Choosing moments to bound the energy of a seven-site piece of the triangular lattice in the attractive Hubbard model

The sites, with one orbital each, lie on a triangular grid:

 1   2       3
   4   5   6
     7

The nine nearest-neighbour bonds are 1–2, 4–5–6, 1–4, 2–4, 2–5, 3–6, 4–7 and 5–7. The Hamiltonian is H = −t Σ hᵢⱼ + U Σ nᵢ↑nᵢ↓, where hᵢⱼ = Σσ (c†ᵢσ cⱼσ + h.c.) hops along a bond. Here t = 1 and U = −2, so energies are in units of t.

E₀ is the lowest energy of this finite lattice model with five electrons. Which of nine families of constraints raise a lower bound on it most cheaply?

Bounds are rounded outwards (lower ones down, upper ones up), and in the table of candidates, shares between 1.5% and 2% are rounded down. Unless stated otherwise, gaps and percentages come from the printed numbers.

The one-electron levels are −3.025, −1.215, −0.536, 0.353, 1, 1.479 and 1.943, so five free electrons leave an open shell, with one in the orbital at −0.536, at a total of −9.02. With the interaction, the best determinant found gives E₀ ≤ −10.7793, and a Lanczos vector of spin 1/2 over 735 determinants gives E₀ ≤ −11.0903. Their difference, 0.3110, serves as the correlation energy.

A ground state chosen with total Sᶻ = ½ makes the matrix ⟨A†B⟩ positive semidefinite for A, B in any list of operators, and has ⟨A†(Σnᵢ − 5)⟩ = ⟨A†(Sᶻ − ½)⟩ = 0, so the least ⟨H⟩ under these conditions is a lower bound. The first list has 1, cᵢσ, nᵢ, nᵢ↑nᵢ↓, cᵢ↑cᵢ↓, the spins Sᵢ and their adjoints. Operators that lead to an impossible sector are set to annihilate the state. There are 294 unknown moments, and the bound is −13.0156, which up to rounding is the free value plus U for two pairs. No state has the optimal moments found. They make site 4 empty, single and double with probabilities p₀ = 0.674, p₁ = 0.004 and p₂ = 0.322, for which Cauchy–Schwarz limits √(⟨h₁₄⟩² + ⟨h₂₄⟩² + ⟨h₄₅⟩² + ⟨h₄₇⟩²) to √(8p₁)(√p₀ + √p₂) = 0.25, yet they have √(0.884² + 1.083² + 0.907² + 0.766²) = 1.83.

At site 2 the equations of motion are
  [c₂↑, H] = −c₁↑ − c₄↑ − c₅↑ − 2n₂↓c₂↑,
  [n₂↓c₂↑, H] = −2n₂↓c₂↑ − (n₂↓c₁↑ − S⁻₂c₁↓ + c†₁↓c₂↑c₂↓) − (n₂↓c₄↑ − S⁻₂c₄↓ + c†₄↓c₂↑c₂↓) − (n₂↓c₅↑ − S⁻₂c₅↓ + c†₅↓c₂↑c₂↓).
They suggest some of these nine candidates, each taken together with adjoints, spin-rotated images and i ↔ j:
- Hubbard operators: nᵢ↓cᵢ↑ on the 7 sites
- bond hops: c†ᵢσ cⱼσ′ on the 9 bonds
- bond pairs: cᵢσ cⱼσ′ on the 9 bonds
- spin-dressed electrons: Sᶻᵢcⱼ↑ + S⁻ᵢcⱼ↓ on the 9 bonds
- pair-dressed holes: c†ⱼ↓cᵢ↑cᵢ↓ on the 9 bonds
- exchange operators: Sᵢ·Sⱼ on the 9 bonds
- spin twists: Sᵢ×Sⱼ on the 9 bonds
- distant charge dressings: nᵢcₖ↑ on the 7 pairs i, k two bonds apart
- three-site density matrices: ρ ⪰ 0 on the 12 connected triples

Each round tries every candidate left. The table gives the share of the remaining gap that it closes, and in brackets the moments that it adds. Of those that close at least 2% and a third of the round's largest share, the best per added moment is kept. A row ends when its family is kept, and too large means over 3500 moments. We stop after six rounds. Figures for sets whose bounds aren't printed use unrounded values.

candidate | round 1 | round 2 | round 3 | round 4 | round 5 | round 6
Hubbard operators | 85% (126)
bond hops | 85% (690) | 46% (654) | 39% (564) | 30% (468)
bond pairs | 0% (342) | 0% (306) | 37% (216)
spin-dressed electrons | 59% (522) | 44% (630) | 50% (946) | 54% (892) | 44% (838)
pair-dressed holes | 0% (432) | 51% (576)
exchange operators | 0% (162) | 0% (162) | <0.1% (162) | 1% (162) | 1% (306) | 1.7% (216)
spin twists | 0% (126) | 0% (126) | 0.1% (126) | 1.7% (126) | 5% (414) | 3% (288)
distant charge dressings | 0% (330) | 25% (416) | 25% (741) | 20% (741) | 13% (671) | too large
three-site density matrices | 84% (2076) | 71% (1980) | 72% (1692) | 61% (1620) | 52% (1476) | too large

round | added | moments | largest block | seconds for the kept set | E₀ ≥ | gap/correlation energy
1 | Hubbard operators | 420 | 20 | 0.1 | −11.3873 | 95%
2 | pair-dressed holes | 996 | 32 | 0.8 | −11.2359 | 47%
3 | bond pairs | 1212 | 32 | 1.0 | −11.1818 | 29%
4 | bond hops | 1680 | 56 | 2.7 | −11.1543 | 21%
5 | spin-dressed electrons | 2518 | 56 | 8.2 | −11.1261 | 12%
6 | spin twists | 2806 | 65 | 9.9 | −11.1252 | 11%

The pair-dressed holes work together with the Hubbard operators: they raise the bound by under 0.001 in round 1, but by 0.1514 in round 2. Once the Hubbard operators are in, the gain from bond hops falls from 1.630 to 0.137. Leaving one family out of the final set multiplies its gap by 2.7 (Hubbard operators), 2.1 (pair-dressed holes), 1.31 (bond pairs), 1.21 (bond hops), 1.74 (spin-dressed electrons) and 1.03 (spin twists).

Here are some uncertified moments of the optima found, beside the trial state's. Spin correlations are left out where the energy needn't fix them yet.

moment | round 1 | round 2 | round 6 | trial state
⟨n₁⟩ | 0.691 | 0.708 | 0.717 | 0.709
⟨n₂⟩ | 0.633 | 0.627 | 0.595 | 0.591
⟨n₃⟩ | 0.701 | 0.684 | 0.718 | 0.724
⟨n₄⟩ | 0.654 | 0.651 | 0.644 | 0.640
⟨n₅⟩ | 0.737 | 0.755 | 0.739 | 0.728
⟨n₆⟩ | 0.955 | 0.979 | 1.051 | 1.078
⟨n₇⟩ | 0.630 | 0.595 | 0.536 | 0.530
⟨n₁↑n₁↓⟩ | 0.191 | 0.182 | 0.170 | 0.154
⟨n₂↑n₂↓⟩ | 0.172 | 0.155 | 0.126 | 0.119
⟨n₃↑n₃↓⟩ | 0.231 | 0.210 | 0.213 | 0.211
⟨n₄↑n₄↓⟩ | 0.159 | 0.146 | 0.136 | 0.132
⟨n₅↑n₅↓⟩ | 0.199 | 0.191 | 0.173 | 0.163
⟨n₆↑n₆↓⟩ | 0.311 | 0.318 | 0.348 | 0.361
⟨n₇↑n₇↓⟩ | 0.169 | 0.132 | 0.087 | 0.075
⟨h₁₂⟩ | 1.153 | 1.147 | 1.143 | 1.159
⟨h₁₄⟩ | 0.841 | 0.867 | 0.870 | 0.866
⟨h₂₄⟩ | 0.983 | 1.001 | 1.035 | 1.045
⟨h₂₅⟩ | 0.534 | 0.524 | 0.496 | 0.477
⟨h₃₆⟩ | 1.417 | 1.415 | 1.483 | 1.530
⟨h₄₅⟩ | 0.880 | 0.871 | 0.898 | 0.912
⟨h₄₇⟩ | 0.805 | 0.775 | 0.736 | 0.728
⟨S₁·S₂⟩ | – | – | −0.086 | −0.088
⟨S₁·S₄⟩ | – | – | −0.055 | −0.056
⟨S₂·S₄⟩ | – | – | −0.080 | −0.083
⟨S₂·S₅⟩ | – | – | −0.016 | −0.016
⟨S₃·S₆⟩ | – | – | −0.143 | −0.153
⟨S₄·S₅⟩ | – | – | −0.062 | −0.063

With the multipliers checked in interval arithmetic, the families kept give −11.1252 ≤ E₀ ≤ −11.0903. For other values of U, here is the bracket with the first list and Hubbard operators, and the share of it that one more family closes. Families that would need 1800 moments or more in the original model are left out.

U | −8 | 1 | 2 | 4 | 8 | 16
E₀ ≤ | −20.503 | −8.246 | −7.637 | −6.782 | −5.880 | −5.181
E₀ ≥ | −21.608 | −8.328 | −7.888 | −7.354 | −6.810 | −6.364
bond hops | 24% | 42% | 43% | 36% | 27% | 22%
bond pairs | 0% | 0% | 2% | 3% | 2% | 1%
spin-dressed electrons | 26% | 73% | 74% | 74% | 72% | 70%
pair-dressed holes | 42% | 49% | 43% | 31% | 18% | 11%
exchange operators | 0% | 0% | 0% | 0% | 0% | 0%
spin twists | 0% | 0% | 0% | 0% | 0% | 0%
distant charge dressings | 19% | 24% | 19% | 15% | 11% | 9%